A donor in a parabolic wire

The confinement has ω_x = 0.75 and ω_y = 0.75. In effective atomic units and without spin, H = ½p² + (9/32)x² + (9/32)y² − 1/r. Enclose E, the second level with L_z = m = 1 and even parity under z → −z, in the 3D continuum.

Bounds, including intermediate ones, are rounded outwards (lower ones down, upper ones up). Gaps and percentages come from the printed numbers.

Expanded, H = H₀ − 1/r with H₀ = ½p² + (9/32)ρ², where ρ² = x² + y². Its transverse frequency is 0.75. Its spectrum in the sector starts at E₀ = 2·0.75 = 1.5.

Dropping the harmonic terms leaves the Coulomb level n = 3, so E ≥ −1/18. The tangent (9/32)ρ² ≥ 0.7415 − 0.48875/ρ² turns |m| = 1 into 0.15 and n into 2.15, so E ≥ 0.6333. Giving 0.125p² to the attraction puts its level n = 3 at −(1/18)/0.25. Then H₀ − 0.125p² starts at 1.5·√0.75 ≥ 1.2990. Together, E ≥ 1.0767.

To prove E ≥ ε, show that H − ε has at most one negative eigenvalue. For a share t of the kinetic energy, write H − ε = [t(p² + λ²)/2 − 1/r] + W. The bracket is diagonal in the Sturmians, which are Coulomb functions with the common exponent λ and ⟨1/r⟩ = 1. Its entries are tλn − 1, with n = radial nodes + ℓ + 1, so only the first few are negative. If W ≥ 0, then W ≥ WP(PWP)⁻¹PW for any projector P (Aronszajn), and with P on a few Sturmians that leaves a finite matrix. For one function φ, with w = ⟨s, Wφ⟩ on each Sturmian s, the determinant changes sign, so that one negative eigenvalue is lifted, if ⟨φ, Wφ⟩ + Σw²/(tλn − 1) < 0. Sturmians left out of a table have w = 0.

Take t = 0.15, λ = 1.8 and ε = 1.13. Then H₀ − 0.075p² starts at 1.5·√0.85 ≥ 1.3829. That is at least ε + tλ²/2 = 1.373, so W ≥ 0. For the single Sturmian φ with nℓ = 3p,
  Wφ = [4.59/r − 2.75 + (9/32)ρ²]φ.
The table has each operator's element between s and φ at λ = 1. By scaling, w is their sum with the weights −2.75/1.8 ≈ −1.5278 and 0.28125/1.8³ ≈ 0.048225, plus 4.59 for s = φ.
s (nℓ) | overlap | ρ² | w | tλn − 1 | w²/(tλn − 1)
2p | −1 | −18 | 0.6598 | −0.46 | −0.9464
3p | 3 | 48 | 2.321 | −0.19 | −28.35
4p | −√10/2 | −18√10 | −0.3294 | 0.08 | 1.356
4f | 0 | 4√15 | 0.7471 | 0.08 | 6.977
5p | 0 | 72√5/5 | 1.553 | 0.35 | 6.891
5f | 0 | −14√30/5 | −0.7396 | 0.35 | 1.563
6p | 0 | −6√35/5 | −0.3424 | 0.62 | 0.1891
6f | 0 | 6√15/5 | 0.2241 | 0.62 | 0.08100
The last column and ⟨φ, Wφ⟩ = 2.321 add up to −9.9 < 0. That lifts one of the two negative eigenvalues, so E ≥ 1.13.

Now P takes all Sturmians with n ≤ N. The upper bound is Rayleigh–Ritz's in the same shells, with its own λ, and both are checked in interval arithmetic.
N | functions | λ | t | lower | upper | gap/binding | seconds, given λ
3 | 2 | 1.5 | 0.17 | 1.17 | 3.0 | 14 | 0.008
4 | 4 | 1.9 | 0.11 | 1.21 | 1.97 | 5.6 | 0.008
6 | 9 | 1.9 | 0.085 | 1.281 | 1.62 | 2.5 | 0.009
8 | 16 | 1.5 | 0.096 | 1.318 | 1.49 | 1.3 | 0.01
11 | 30 | 2 | 0.056 | 1.345 | 1.426 | 0.60 | 0.01
15 | 56 | 2 | 0.053 | 1.353 | 1.385 | 0.24 | 0.02
21 | 110 | 2.5 | 0.036 | 1.3594 | 1.3686 | 0.068 | 0.02
29 | 210 | 2.5 | 0.035 | 1.3635 | 1.36510 | 0.012 | 0.06
41 | 420 | 3 | 0.0257 | 1.364580 | 1.364671 | 6.7e-4 | 0.5
52 | 676 | 3 | 0.0257 | 1.3646511 | 1.3646565 | 4.0e-5 | 2
The binding energy obeys 0.1353435 ≤ E₀ − E ≤ 0.1353489, and relative gaps use its lower end. The earlier lower bounds fall short of the best upper one by 1050% (free atom), 540% (tangent), 213% (shared kinetic energy) and 173% (one-function projection).

Keeping only the lowest angular momenta, at N = 29 and the same λ, with t searched afresh:
max ℓ | its weight in ψ at N = 52 (uncertified) | lower | upper
1 | 0.0756 | 1.14 | 2.5
3 | 0.2623 | 1.25 | 1.83
5 | 0.2722 | 1.313 | 1.58
7 | 0.1808 | 1.344 | 1.48
9 | 0.1022 | 1.348 | 1.424

The best Ritz function's moments (uncertified) are ⟨1/r⟩ ≈ 0.222, ⟨ρ²⟩ ≈ 2.62 and ⟨z²⟩ ≈ 33.6.

Other levels, bounded the same way:
sector | level | lower | upper | level − E ≥ | ≤
m = 0, even in z | 1 | −0.18536 | −0.18535 | −1.55002 | −1.55000
m = 0, odd in z | 1 | 0.46809 | 0.46810 | −0.89657 | −0.89655
m = 1, odd in z | 1 | 1.27113 | 1.27114 | −0.09353 | −0.09351
m = 1, even in z | 1 | 0.96465 | 0.96466 | −0.40001 | −0.39999

Varying a factor on the confining frequencies:
factor | E₀ | binding at least | at most
0.3 | 0.45 | 0.10703 | 0.10704
0.7 | 1.05 | 0.12665 | 0.12667
1 | 1.5 | 0.13534 | 0.13535
1.4 | 2.1 | 0.14358 | 0.14400